A one-dimensional cluster ABC with contact forces

The real line holds one particle A of mass 2, one particle B of mass 3 and a fixed centre C. H = Σpᵢ²/2mᵢ + Σgᵢⱼδ(xᵢ − xⱼ) over three pairs (ħ = 1), where g(AB) = −4, g(AC) = −1 and g(BC) = −1. Is ABC stable, and where is the bottom E of its spectrum?

Decimal bounds, including those on the margin of stability, are rounded outwards (lower ones down, upper ones up). Percentages come from the printed bounds.

A pair of reduced mass μ has the cusp exp(−κ|x|), with κ = −μg: κ(AB) = 4 × 6/5 = 24/5, κ(AC) = 1 × 2 = 2 and κ(BC) = 1 × 3 = 3. So AB is bound at −½ × 24/5 × 4 = −48/5, AC is bound at −½ × 2 × 1 = −1 and BC is bound at −½ × 3 × 1 = −3/2.

Share each particle's kinetic energy equally among its attractive pairs (two for A, two for B), which then have reduced masses μ(AB) = 12/5, μ(AC) = 4 and μ(BC) = 6. That gives E ≥ −Σμg²/2 = −121/5 = −24.2000.

Barta: E is at least the least Hψ/ψ of any positive ψ. The product ψ of the three cusps cancels every δ, and decays in each gap at the rate a = Σκ of the pairs spanning it. With vᵢ = −∂ᵢ ln ψ/mᵢ, the three orderings up to reflection have
ordering | a | v | Hψ/ψ = −Σ½mv² | probability
ABC | 34/5, 5 | −17/5, 3/5, 0 | −289/25 − 27/50 = −121/10 | 39/98
ACB | 34/5, 39/5 | −17/5, 0, 13/5 | −289/25 − 507/50 = −217/10 | 25/98
BAC | 39/5, 5 | −13/5, 7/5, 0 | −507/50 − 49/25 = −121/10 | 17/49
The least value, in ACB, proves E ≥ −217/10 = −21.7000. The probabilities go as 1/Πa, and averaging gives E ≤ −7129/490 ≤ −14.5489.

The v need not be a gradient. Squaring ∂ᵢ + mᵢvᵢ proves E ≥ −max Σ½mv² whenever the separation speeds of two neighbours, before and after their exchange, add up to at least −2g: 8 for AB, 2 for AC and 2 for BC. The centre C keeps v = 0. The optimum rounds to this, with v reversed and negated in mirror images.
ordering | v | Σ½mv²
ABC | −3.88, 0.17, 0 | 15.09775
ACB | −2.84, 0, 2.17 | 15.12895
BAC | −3.11, 0.84, 0 | 15.21375
In ACB, for instance, AC has 2.84 − 0.84 = 2 with CAB and CB has 2.17 − 0.17 = 2 with ABC. Hence E ≥ −15.21375.

For an upper bound, let the rate in a gap depend freely on the two groups that it separates: a = 6.8 for A–BC, 8 for B–AC and 6.3 for C–AB.
ordering | probability | v | Σ½mv² | contacts Σga
ABC | 0.3791 | −3.4, 1/6, 0 | 11.60 | −27.2 − 6.3 = −33.5
ACB | 0.2986 | −3.4, 0, 8/3 | 22.23 | −6.8 − 8 = −14.8
BAC | 0.3223 | −8/3, 0.85, 0 | 11.39 | −32 − 6.3 = −38.3
The unrounded entries give E ≤ −14.7579, and sums of 3, 8 and 24 such functions give −14.8136, −14.9181 and −14.9550 (0.77 s).

Against E ≤ −14.9550, relative gaps are 62% for shared kinetic energy, 45% for Barta and 1.3% for the unrounded v, whose bound is −15.1424 (8 ms). Uncertified, the optimum's multipliers (and the trial state) give probability 0.339 (0.357) to ABC, 0.378 (0.337) to ACB and 0.283 (0.306) to BAC, while ⟨δ⟩ is 5.26 (5.23) for AB, 4.31 (4.16) for AC and 4.92 (4.83) for BC.

Thresholds are −48/5 for C + AB, −3/2 for A + BC and −1 for B + AC. So ABC is stable, by at least 5.3550 and at most 5.5424, against C + AB.